Two qubits with XY exchange, and one mode with transverse coupling

With Pauli matrices X, Y, Z and an untruncated oscillator a, in units of a's quantum,
H = 0.5(Z₁ + Z₂) + 0.25(X₁X₂ + Y₁Y₂) + a†a + 0.5(X₁ + X₂)(a + a†).
Bound the ground energy E from below, by sums of squares and by constraints on the ground state's moments.

Bounds are rounded outwards (lower ones down, upper ones up). Gaps and percentages come from the printed numbers, unless stated otherwise.

H is real and commutes with Z₁Z₂(−1)^(a†a) and the relabelling (2 → 1, 1 → 2). A Ritz state with up to 10 quanta gives E ≤ −1.29793374, which is S ≈ 0.298 below the uncoupled level at −1.000. Dropping the square A†A with A = 0.5(X₁ + X₂) + a leaves −0.5 + 0.5(Z₁ + Z₂) − 0.25(X₁X₂ − Y₁Y₂), so E ≥ −1.6181, a gap of 1.1 S.

Any other squares A†A may be dropped too, if what remains acts on the qubits alone. Letting A combine a, a† and qubit operators of the same symmetry gives −1.3251, closing 92% of that gap. Further terms in A, the best pair first, with the runners-up in brackets:
X₁X₂a and X₁X₂a†: −1.3002, 99% closed (in their place, the pair with Z₁Z₂a would reach about −1.3072 and that with Y₁Y₂a −1.3107).

Pruned and rounded, such a certificate is H = R + Σ Qᵢⱼvᵢ†vⱼ, with Q positive semidefinite and given by its lower triangle:
v = (X₁ + X₂, i(Y₁ + Y₂), a, a†, X₁X₂a, X₁X₂a†),
Q = [0.276; −0.194, 0.167; 0.273, −0.152, 0.484; 0.162, −0.152, 0.085, 0.148; 0.174, −0.083, 0.076, 0.076, 0.318; −0.109, 0.083, −0.076, −0.076, −0.085, 0.05].
Expanding reproduces H's terms with oscillators, here up to adjoints and relabelling:
X₁a: 0.273 + 0.162 + 0.174 − 0.109 = 0.5
a†a: 0.484 + 0.148 + 0.318 + 0.05 = 1
iY₁a: 0.152 − 0.152 = 0
X₁Z₂a: 0.083 − 0.083 = 0
a²: 0.085 − 0.085 = 0
X₁X₂a²: −0.076 + 0.076 = 0
X₁X₂a†a: 2·0.076 − 2·0.076 = 0
What remains is R = −1.084 + 0.112(Z₁ + Z₂) − 0.15X₁X₂ − 0.084Y₁Y₂, whose lowest eigenvalue gives E ≥ −1.318. This short version closes 94% of the first gap.

Allowing every A that is linear in the oscillator is the same as minimizing ⟨H⟩ over moments of degree 2 with all ⟨A†A⟩ ≥ 0, and gives −1.29821. An eigenstate also has ⟨[H, O]⟩ = 0, which that optimum violates. For example, with shares from unrounded bounds:
[H, X₁a] = −0.5 − 0.5X₁X₂ − X₁a + iY₁a − 0.5iZ₁Y₂a has the mean 0.0014. Imposed alone, it closes under 1% of what is left.
[H, X₁X₂a²] = −X₁a − X₂a − 2X₁X₂a² + i(X₁Y₂a² + Y₁X₂a²) has the mean −0.0036. Imposed alone, it closes under 1% of what is left.
[H, iY₁Z₂a] = 0.5(Y₁Y₂ − Z₁Z₂) − 0.5X₂a + X₁Z₂a − iY₁Z₂a + Y₁Y₂a² + Y₁Y₂a†a − Z₁Z₂a² − Z₁Z₂a†a has the mean 0.0013. Imposed alone, it closes under 1% of what is left.
A ground state has ⟨O†[H, O]⟩ ≥ 0 as well, since O cannot lower its energy. One case limits the fourth moment:
O = a²: ⟨X₁a†²a + X₂a†²a + 2a†²a²⟩ ≤ 0.

In the table O runs over the products whose commutator fits the degree, and ⟨Oᵢ†[H, Oⱼ]⟩ is a positive matrix.
constraints | moments | lower bound | gap/S | time
degree 2: squares | 19 | −1.29821 | 9.3e-4 | 10 ms
and [H, O] | 19 | −1.29811 | 5.9e-4 | 10 ms
and O†[H, O] | 19 | −1.29811 | 5.9e-4 | 30 ms
degree 4: squares alone | 44 | −1.29821 | 9.3e-4 | 20 ms
and O†[H, O] for O = a² | 44 | −1.297960 | 8.8e-5 | 20 ms
and [H, O] | 44 | −1.297948 | 4.8e-5 | 20 ms
and O†[H, O] | 44 | −1.29793418* | 1.5e-6 | 80 ms
*Proved, but the solver was too inaccurate to tell whether these constraints give more.
Squares of degree 4 alone gain nothing, as their quartic terms cannot cancel. The solver's residuals are bounded with the ground state's ‖aᵏψ‖ ≤ 1, which follows from taking those powers for O. Maximizing ⟨H⟩ under the last row's constraints gives E ≤ −1.2979332 with no trial state.

With ⟨H⟩ held below the Ritz bound, the sixth row encloses these moments of the equal mixture of ground states:
moment | first row's optimum (uncertified) | proved
⟨Z₁⟩ | −0.796 | [−0.7961, −0.7960]
⟨X₁X₂⟩ | 0.403 | [0.4030, 0.4032]
⟨Y₁Y₂⟩ | −0.104 | [−0.1050, −0.1048]
⟨X₁a⟩ | −0.442 | [−0.4413, −0.4411]
⟨a²⟩ | 0.442 | [0.4411, 0.4413]
⟨a†a⟩ | 0.307 | [0.3059, 0.3061]